Delsarte–Yudin and Cohn–Woo three-point bounds for 23 particles on the sphere S¹¹ with the softened repulsion 1/(r² + 0.6)²

N = 23 classical particles lie on the unit sphere in ℝ¹², and r is the chord between two. The energy E sums 1/(r² + 0.6)² over all 253 pairs, and E₀ is its minimum.

Bounds are rounded outwards (lower ones down, upper ones up). The percentages that pairs and triples leave or close come from the printed bounds.

With t = x·y = 1 − r²/2, a pair has f(t) = 1/(2.6 − 2t)². The zonal polynomials of S¹¹ are P₁ = t, P₂ = (12t² − 1)/11, P₃ = (14t³ − 3t)/11, P₄ = (224t⁴ − 84t² + 3)/143, … By the addition theorem, each structure factor S_k = 1 + (2/23) Σ_pairs P_k(t) is a sum of squares. For h = Σ c_k P_k,
E = 264.5 c₀ − 11.5 h(1) + Σ_pairs (f − h) + 11.5 Σ_(k≥1) c_k S_k,
so E₀ ≥ 264.5 c₀ − 11.5 h(1) if h ≤ f and c₁, c₂, … ≥ 0.

Where should h touch f? The uniform moments are ⟨t^j⟩ = 0, 1/12, 0, … If S₁ to S_m vanished, a particle's 22 partners would have Σ t^j = 23⟨t^j⟩ − 1 = −1, 11/12, −1, … up to j = m. Rule m, the Gauss or Radau quadrature for these sums, puts w partners at each root t of a polynomial. As f's derivatives are nonnegative, its Hermite interpolant there is an h ≤ f. Each has c_k ≥ 0, and proves E₀ ≥ 11.5 Σ w f. The last column is the rule's own 1 + Σ w P_(m+1)(t), which no real configuration can make negative. All entries are calculated from the unrounded t and w.
m | polynomial | t (w) | f(t) | lower bound | S_(m+1)
1 | 22t + 1 | −1/22 (22) | 0.1381 | 34.93 | −0.95
2 | (t + 1)(252t + 1) | −1 (0.92), −0.004 (21.08) | 0.04726, 0.1470 | 36.1472 | 0.11
At m = 3, 120t² + 132t + 1 has a root outside (−1, 1). Rule 2 has S₄ = 2.4, S₅ = 0.075, S₆ = 1.8, S₇ = 0.088, S₈ = 2.0, and nothing negative up to k = 14, so by duality those degrees add nothing.

For an explicit h of degree 2, round the nodes to −1, 0, 0 (doubled where h is tangent). Calculated unrounded and shown to 6 decimals, f's divided differences are
order 0: 0.047259, 0.147929, 0.147929
order 1: 0.10067, 0.227583
order 2: 0.126913
h = 0.047259 + 0.10067(t + 1) + 0.126913(t + 1)t
= 0.147929 + 0.227583t + 0.126913t²
= 0.158505 + 0.227583 P₁ + 0.116337 P₂.
Here f − h = (t + 1)t² f⁽³⁾(ξ)/6 ≥ 0, h(1) = 0.502425 and E₀ ≥ 36.146.

Could real particles follow rule 2? Call its shells A, B. The polynomials ℓ_a = Σ ℓ_ak P_k that are 1 on shell a and 0 on the others are −0.004 − 1.004 P₁, 1.004 + 1.004 P₁. Sums of their products would be uniform averages, so a pair in shell c, at t, would carry 23 Σ ℓ_ak ℓ_bk P_k(t)/n_k − ℓ_a(1)δ_bc − ℓ_b(1)δ_ac triangles with the other sides a and b, where n_k = 1, 12 counts harmonics. The table uses the unrounded t and ℓ.
ab on c | Gram determinant | count
AA on A | −4 | 0.084
AB on A | −1.008 | −0.168
BB on A | −6×10⁻⁵ | 21.252
AA on B | −1.008 | −0.007
AB on B | −6×10⁻⁵ | 0.924
BB on B | 1 | 19.16
The count is negative for AB on A and AA on B. The count is positive, although a negative determinant forbids the triangle, for AA on A, BB on A and AB on B.

For three distinct particles x, y, z let u = x·y, v = x·z, p = y·z − uv and q = (1 − u²)(1 − v²). The zonal polynomials of the azimuths about x become Q₀ = 1, Q₁ = p, Q₂ = (11p² − q)/10, Q₃ = (13p³ − 3pq)/10, Q₄ = (65p⁴ − 26p²q + q²)/40, Q₅ = (17p⁵ − 10p³q + pq²)/8, … Averaged over triples, M_k[i, j] = 21⟨u^i v^j Q_k⟩ + ⟨u^(i+j) (1 − u²)^k⟩ is positive semidefinite, by the same addition theorem, and the Gram determinant requires q ≥ p². A semidefinite program adds this up to total degree D, and interval arithmetic verifies its bound.
D | moments | nearest shells t (w) with w > 0.06, uncertified | lower bound | seconds
4 | 10 | −1 (0.9), −0.09 (0.5), −0.002 (20.6) | 36.1569 | 0.09
6 | 22 | −0.99 (0.9), −0.05 (1.5), −1×10⁻⁵ (19.6) | 36.1698 | 0.4
8 | 40 | −1 (0.5), −0.98 (0.4), −0.44 (0.1), −0.002 (21) | 36.1837 | 0.6
10 | 66 | −1 (0.9), −0.27 (0.4), 0 (20.7) | 36.1857 | 1.5
12 | 101 | −1 (0.9), −0.27 (0.4), 0 (20.7) | no gain | 2.3
14 | 146 | −1 (0.9), −0.27 (0.4), 0 (20.7) | no gain | 7.3

The best of 1000 numerical descents has, numerically, 2 kinds of site (20 + 3). Its pairs lie at t = −1 (×10), −1/2 (×3), 0 (×240), where f = 0.04726, 0.07716, 0.1479. Its verified energy gives 36.1857 ≤ E₀ ≤ 36.2071. Random positions average 44.571, so the correlation energy (the amount that the upper bound saves) is 8.364. Pairs alone leave 0.72% of the correlation energy. Triples close 16.2% of that at D = 4, 37.7% at D = 6, 60.9% at D = 8, 64.3% at D = 10, 64.3% at D = 12 and 64.3% at D = 14, leaving 0.26%.

At D = 8 the gain over pairs (uncertified) falls to 14% without M₁ and 14% without M₂. It stays above 95% without any one of q ≥ p², M₀, M₃ and M₄. At D = 14, S₁ to S₄ are 0, 0.011, 0.12, 2.3 in the relaxed optimum (where 0 means under 10⁻⁴) and 0, 0.020, 0.12, 2.3 in the trial. On the trial, the certificate's slack comes from M₂ (88%) and smaller terms (12%). No pair's slack can exceed the gap, so interval bounds on it show that a ground state has every r ≥ 1.